Sharing out the kinetic energy in He₂H₃⁶⁺ as a piece of the square lattice

Nuclei 1–5, of charges 1, 2, 1, 2, 1, are fixed in the xy plane at (0,0), (0,1), (0,2), (1,2) and (2,2), in units of 0.8. An electron in ℝ³, at distances r₁, …, r₅ from them, has H = −½Δ − 1/r₁ − 2/r₂ − 1/r₃ − 2/r₄ − 1/r₅ in atomic units. How well do fragments of fewer than 5 nuclei bound its ground energy E from below?

Bounds are rounded outwards (lower ones down, upper ones up). Gaps, and the percentages of them closed, come from the printed bounds.

The point group C₂v makes the sites within {1,5} and {2,4} equivalent. The distances are
site | to 1 | to 2 | to 3 | to 4 | to 5
1 | 0 | 0.8 | 1.6 | 1.79 | 2.26
2 | 0.8 | 0 | 0.8 | 1.13 | 1.79
3 | 1.6 | 0.8 | 0 | 0.8 | 1.6

If H is an average of Hamiltonians with charges on fewer sites, E is at least the average of their ground energies, since H's ground state is a trial state for each of these fragments. If each fragment's weight is shared among its images under C₂v, it's enough to match the total charges 2 on {1,5}, 4 on {2,4} and 1 on {3}. Single atoms do best with charge 7 each and the weights 2/7, 4/7 and 1/7, which gives E ≥ −24.5. For more sites, a search with linear programs picks weights, and charges in steps of 0.5. Pairs are certified in spheroidal coordinates, larger fragments by Birman–Schwinger.

With nearest-neighbour pairs:
−½Δ − 3/r₁ − 4/r₂ (sites 0.8 apart) ≥ −12.09, weight 2/3
−½Δ − 4/r₂ − 3/r₃ (sites 0.8 apart) ≥ −12.09, weight 1/3
The charges add up: (2/3)(3) = 2 on {1,5}; (2/3)(4) + (1/3)(4) = 4 on {2,4}; (1/3)(3) = 1 on {3}. So E ≥ −(2/3)(12.09) − (1/3)(12.09) ≥ −12.09.

With all pairs:
−½Δ − 3.5/r₁ − 3.5/r₃ (sites 1.6 apart) ≥ −8.51, weight 2/7
−½Δ − 3.5/r₁ − 3.5/r₄ (sites 1.79 apart) ≥ −8.21, weight 2/7
−½Δ − 3.5/r₂ − 3.5/r₄ (sites 1.13 apart) ≥ −9.80, weight 3/7
The charges add up: (2/7)(3.5) + (2/7)(3.5) = 2 on {1,5}; (2/7)(3.5) + (3/7)(7) = 4 on {2,4}; (2/7)(3.5) = 1 on {3}. So E ≥ −(2/7)(8.51) − (2/7)(8.21) − (3/7)(9.80) ≥ −8.98.

With triples:
−½Δ − 1.5/r₁ − 2/r₂ − 2.5/r₄ (sites 0.8, 1.79, 1.13 apart) ≥ −6.34, weight 7/29
−½Δ − 2/r₁ − 2.5/r₂ − 3/r₄ ≥ −8.63, weight 13/58
−½Δ − 3/r₁ − 2/r₃ − 2.5/r₄ (sites 1.6, 1.79, 0.8 apart) ≥ −7.81, weight 23/58
−½Δ − 2.5/r₂ − 1.5/r₃ − 2.5/r₄ (sites 0.8, 1.13, 0.8 apart) ≥ −8.10, weight 4/29
The charges add up: (7/29)(1.5) + (13/58)(2) + (23/58)(3) = 2 on {1,5}; (7/29)(4.5) + (13/58)(5.5) + (23/58)(2.5) + (4/29)(5) = 4 on {2,4}; (23/58)(2) + (4/29)(1.5) = 1 on {3}. So E ≥ −(7/29)(6.34) − (13/58)(8.63) − (23/58)(7.81) − (4/29)(8.10) ≥ −7.68.

With quadruples:
−½Δ − 1.5/r₁ − 1.5/r₂ − 1/r₃ − 2/r₄ (sites 0.8, 1.6, 1.79, 0.8, 1.13, 0.8 apart) ≥ −6.04, weight 3/7
−½Δ − 1.5/r₁ − 2/r₂ − 1/r₃ − 2.5/r₄ ≥ −7.68, weight 1/7
−½Δ − 2/r₁ − 2/r₂ − 1.5/r₃ − 2.5/r₄ ≥ −8.90, weight 2/7
−½Δ − 2/r₁ − 2/r₂ − 2/r₄ − 2/r₅ (sites 0.8, 1.79, 2.26, 1.13, 1.79, 0.8 apart) ≥ −7.78, weight 1/7
The charges add up: (3/7)(1.5) + (1/7)(1.5) + (2/7)(2) + (1/7)(4) = 2 on {1,5}; (3/7)(3.5) + (1/7)(4.5) + (2/7)(4.5) + (1/7)(4) = 4 on {2,4}; (3/7)(1) + (1/7)(1) + (2/7)(1.5) = 1 on {3}. So E ≥ −(3/7)(6.04) − (1/7)(7.68) − (2/7)(8.90) − (1/7)(7.78) ≥ −7.34.

All 5 nuclei together, with 13 Sturmian shells each, give −7.214 ≤ E ≤ −7.203 in 1.7 s. Gaps are measured from −7.203.
fragments | site sets tried | lower | gap/(−E) | previous gap closed | added time
atoms | 3 | −24.5 | 240% | – | –
nearest-neighbour pairs | 2 | −12.09 | 68% | 72% | 0.2 s
all pairs | 6 | −8.98 | 25% | 64% | 0.3 s
triples | 6 | −7.68 | 6.6% | 73% | 11 s
quadruples | 3 | −7.34 | 1.9% | 71% | 14 s

By weight, the chosen pairs are 1.45 apart, against 1.34 over all 10 pairs. Searching again without one pair and its equivalents takes −8.98 to −10.46 for {2,4}, −9.39 for {1,3} and −9.14 for {1,4}. The pair bound lets each fragment choose its own state, with these uncertified moments:
state | ⟨−½Δ⟩ | ⟨1/r⟩ at 1,5 | ⟨1/r⟩ at 2,4 | ⟨1/r⟩ at 3
{1,3}, charges 3.5, 3.5 | 5.53 | 2.01 | – | 2.01
{1,4}, charges 3.5, 3.5 | 5.68 | 1.98 | 1.98 | –
{2,4}, charges 3.5, 3.5 | 5.37 | – | 2.17 | –
all 5 | 2.5 | 0.837 | 1.65 | 1.46
On average they pay 5.50 of kinetic energy for 14.5 of attraction, where the real state pays 2.5 for 9.7.

The nuclei repel by at least 17.46, so the −12.09 from nearest-neighbour pairs, unlike the atoms' bound, puts this geometry above −2, the energy of He⁺ and 4 distant bare nuclei.